Checking a proposed bound for a multi-spin Ising model in a transverse field on a graph of six sites and nine bonds

Each site has a spin ½ with Pauli matrices X, Y, Z, and a string is a product of these. A bound on the lowest eigenvalue E₀ is claimed by adding the numbered lines. Is the proof sound, and is the claim true?
  (a) H = −Z₁Z₂Z₄Z₅ − Z₁Z₃Z₄ − Z₃Z₄Z₆ − Z₄Z₅Z₆ − X₁ − X₂ − X₃ − X₄ − X₅ − X₆
    (1) −X₁ ≥ −1
    (2) −X₂ ≥ −1
    (3) −X₃ − Z₁Z₃Z₄ ≥ −√2, as these anticommute
    (4) −Z₁Z₂Z₄Z₅ ≥ −1
    (5) −X₅ − Z₄Z₅Z₆ ≥ −√2, as these anticommute
    (6) −X₆ − Z₃Z₄Z₆ ≥ −√2, as these anticommute
    Claim: E₀ ≥ −3 − 3√2
  (b) H = Z₁Z₂Z₄Z₅ + Z₁Z₃Z₄ + Z₃Z₄Z₆ + Z₄Z₅Z₆ − 5X₁ − 5X₂ − 5X₃ − 5X₄ − 5X₅ − 5X₆
    (1) −5X₁ ≥ −5
    (2) −5X₂ ≥ −5
    (3) −5X₃ + Z₁Z₃Z₄ ≥ −√26, as these anticommute
    (4) −5X₄ + Z₁Z₂Z₄Z₅ ≥ −√26, as these anticommute
    (5) −5X₅ + Z₄Z₅Z₆ ≥ −√26, as these anticommute
    (6) −5X₆ + Z₃Z₄Z₆ ≥ −√26, as these anticommute
    Claim: E₀ ≥ −10 − 4√26
  (c) H = 3Z₁Z₂Z₄Z₅ + 3Z₁Z₃Z₄ + 3Z₃Z₄Z₆ + 3Z₄Z₅Z₆ − 5X₁ − 5X₂ − 5X₃ − 5X₄ − 5X₅ − 5X₆
    (1) −5X₁ ≥ −5
    (2) −5X₂ ≥ −5
    (3) −5X₃ + 3Z₁Z₃Z₄ ≥ −√34, as these anticommute
    (4) −5X₄ + 3Z₁Z₂Z₄Z₅ ≥ −√34, as these anticommute
    (5) −5X₅ + 3Z₄Z₅Z₆ ≥ −√34, as these anticommute
    (6) −5X₆ + 3Z₃Z₄Z₆ ≥ −√34, as these anticommute
    Claim: E₀ ≥ −10 − 4√34

Proved bounds are rounded outwards (lower ones down, upper ones up). Percentages come from the rounded numbers as printed.

(a) Line by line:
(1) (−X₁)² = 1, so the minimum is −1.
(2) (−X₂)² = 1, so the minimum is −1.
(3) (−X₃ − Z₁Z₃Z₄)² = 2, so the minimum is −√2.
(4) (−Z₁Z₂Z₄Z₅)² = 1, so the minimum is −1.
(5) (−X₅ − Z₄Z₅Z₆)² = 2, so the minimum is −√2.
(6) (−X₆ − Z₃Z₄Z₆)² = 2, so the minimum is −√2.
The left sides add up to H − (−X₄), not to H. With the missing term bounded by its size, the argument proves only E₀ ≥ −1 − 1 − √2 − 1 − √2 − √2 − 1 = −4 − 3√2 ≥ −8.2427, against the claimed −3 − 3√2 ≈ −7.2426.

For an upper bound, start from the state with X₁ = X₂ = X₃ = X₄ = X₅ = X₆ = 1. With c = cos θ and s = sin θ, U = exp(iθG/2) has U†PU = cP + i·sPG if P anticommutes with G. Apply U in turn for
  G = Y₃Z₄Z₆, c₁ = 24/25, s₁ = 7/25
  G = Z₄Y₅Z₆, c₂ = 24/25, s₂ = 7/25
  G = Y₁Z₃Z₄, c₃ = 24/25, s₃ = 7/25
  G = Z₁Y₂Z₄Z₅, c₄ = 24/25, s₄ = 7/25
Only products of the fixed strings have nonzero means in the starting state, so ⟨Z₁Z₂Z₄Z₅⟩ = s₄ = 7/25, ⟨Z₁Z₃Z₄⟩ = s₃ = 7/25, ⟨Z₃Z₄Z₆⟩ = s₁ = 7/25, ⟨Z₄Z₅Z₆⟩ = s₂ = 7/25, ⟨X₁⟩ = c₃c₄ = 576/625, ⟨X₂⟩ = c₄ = 24/25, ⟨X₃⟩ = c₁c₃ = 576/625, ⟨X₄⟩ = c₁c₂c₃c₄ = 331776/390625, ⟨X₅⟩ = c₂c₄ = 576/625, ⟨X₆⟩ = c₁c₂ = 576/625. This gives ⟨H⟩ = −7/25 − 7/25 − 7/25 − 7/25 − 576/625 − 24/25 − 576/625 − 331776/390625 − 576/625 − 576/625 ≤ −6.6157. That does not contradict the claim.

On any set of mutually anticommuting strings P, Σ⟨P⟩² ≤ 1, because the operator Σ⟨P⟩P has the mean Σ⟨P⟩² and squares to that same number. These inequalities can be added with weights. The weighted sets
  1 × {Z₁Z₃Z₄, X₁}
  2 × {Z₁Z₃Z₄, X₃}
  1 × {Z₁Z₂Z₄Z₅, X₁}
  2 × {Z₁Z₂Z₄Z₅, X₂}
  1 × {Z₃Z₄Z₆, X₄}
  2 × {Z₃Z₄Z₆, X₆}
  1 × {Z₄Z₅Z₆, X₄}
  2 × {Z₄Z₅Z₆, X₅}
add up to 3⟨Z₁Z₂Z₄Z₅⟩² + 3⟨Z₁Z₃Z₄⟩² + 3⟨Z₃Z₄Z₆⟩² + 3⟨Z₄Z₅Z₆⟩² + 2⟨X₁⟩² + 2⟨X₂⟩² + 2⟨X₃⟩² + 2⟨X₄⟩² + 2⟨X₅⟩² + 2⟨X₆⟩² ≤ 12. By Cauchy–Schwarz, with each squared coupling divided by its coefficient in that sum,
  ⟨H⟩² ≤ 12·(1/3 + 1/3 + 1/3 + 1/3 + 1/2 + 1/2 + 1/2 + 1/2 + 1/2 + 1/2) = 52,
so E₀ ≥ −2√13 ≥ −7.2112. The claim is true, though its proof was not sound.

Hence −7.2112 ≤ E₀ ≤ −6.6157, a gap of 9.0% of the trial energy's depth below the spectrum's mean (at 0). Numerically (uncertified) E₀ ≈ −6.6722, so the lower bound has 91% of the slack.

(b) Line by line:
(1) (−5X₁)² = 25, so the minimum is −5.
(2) (−5X₂)² = 25, so the minimum is −5.
(3) (−5X₃ + Z₁Z₃Z₄)² = 26, so the minimum is −√26.
(4) (−5X₄ + Z₁Z₂Z₄Z₅)² = 26, so the minimum is −√26.
(5) (−5X₅ + Z₄Z₅Z₆)² = 26, so the minimum is −√26.
(6) (−5X₆ + Z₃Z₄Z₆)² = 26, so the minimum is −√26.
The left sides add up to H. So the proof is sound, and E₀ ≥ −10 − 4√26 ≥ −30.3961.

For an upper bound, take the state with X₁ = X₂ = X₃ = X₄ = X₅ = X₆ = 1. Only products of the fixed strings have nonzero means, so ⟨Z₁Z₂Z₄Z₅⟩ = ⟨Z₁Z₃Z₄⟩ = ⟨Z₃Z₄Z₆⟩ = ⟨Z₄Z₅Z₆⟩ = 0. This gives ⟨H⟩ = −5 − 5 − 5 − 5 − 5 − 5 = −30.

Hence −30.3961 ≤ E₀ ≤ −30, a gap of 1.3% of the trial energy's depth below the spectrum's mean (at 0). Numerically E₀ ≈ −30.1254, so the lower bound has 68% of the slack.

(c) Line by line:
(1) (−5X₁)² = 25, so the minimum is −5.
(2) (−5X₂)² = 25, so the minimum is −5.
(3) (−5X₃ + 3Z₁Z₃Z₄)² = 34, so the minimum is −√34.
(4) (−5X₄ + 3Z₁Z₂Z₄Z₅)² = 34, so the minimum is −√34.
(5) (−5X₅ + 3Z₄Z₅Z₆)² = 34, so the minimum is −√34.
(6) (−5X₆ + 3Z₃Z₄Z₆)² = 34, so the minimum is −√34.
The left sides add up to H. So the proof is sound, and E₀ ≥ −10 − 4√34 ≥ −33.3239.

For an upper bound, start from the state with X₁ = X₂ = X₃ = X₄ = X₅ = X₆ = 1. Apply U in turn for
  G = Y₄Z₅Z₆, c₁ = 40/41, s₁ = −9/41
  G = Y₃Z₄Z₆, c₂ = 40/41, s₂ = −9/41
  G = Y₁Z₃Z₄, c₃ = 40/41, s₃ = −9/41
Then ⟨Z₁Z₂Z₄Z₅⟩ = 0, ⟨Z₁Z₃Z₄⟩ = s₃ = −9/41, ⟨Z₃Z₄Z₆⟩ = s₂ = −9/41, ⟨Z₄Z₅Z₆⟩ = s₁ = −9/41, ⟨X₁⟩ = c₃ = 40/41, ⟨X₂⟩ = 1, ⟨X₃⟩ = c₂c₃ = 1600/1681, ⟨X₄⟩ = c₁c₂c₃ = 64000/68921, ⟨X₅⟩ = c₁ = 40/41, ⟨X₆⟩ = c₁c₂ = 1600/1681. This gives ⟨H⟩ = 3·(−9/41) + 3·(−9/41) + 3·(−9/41) − 5·(40/41) − 5 − 5·(1600/1681) − 5·(64000/68921) − 5·(40/41) − 5·(1600/1681) ≤ −30.8928.

Hence −33.3239 ≤ E₀ ≤ −30.8928, a gap of 7.9% of the trial energy's depth below the spectrum's mean (at 0). Numerically E₀ ≈ −31.1544, so the lower bound has 89% of the slack.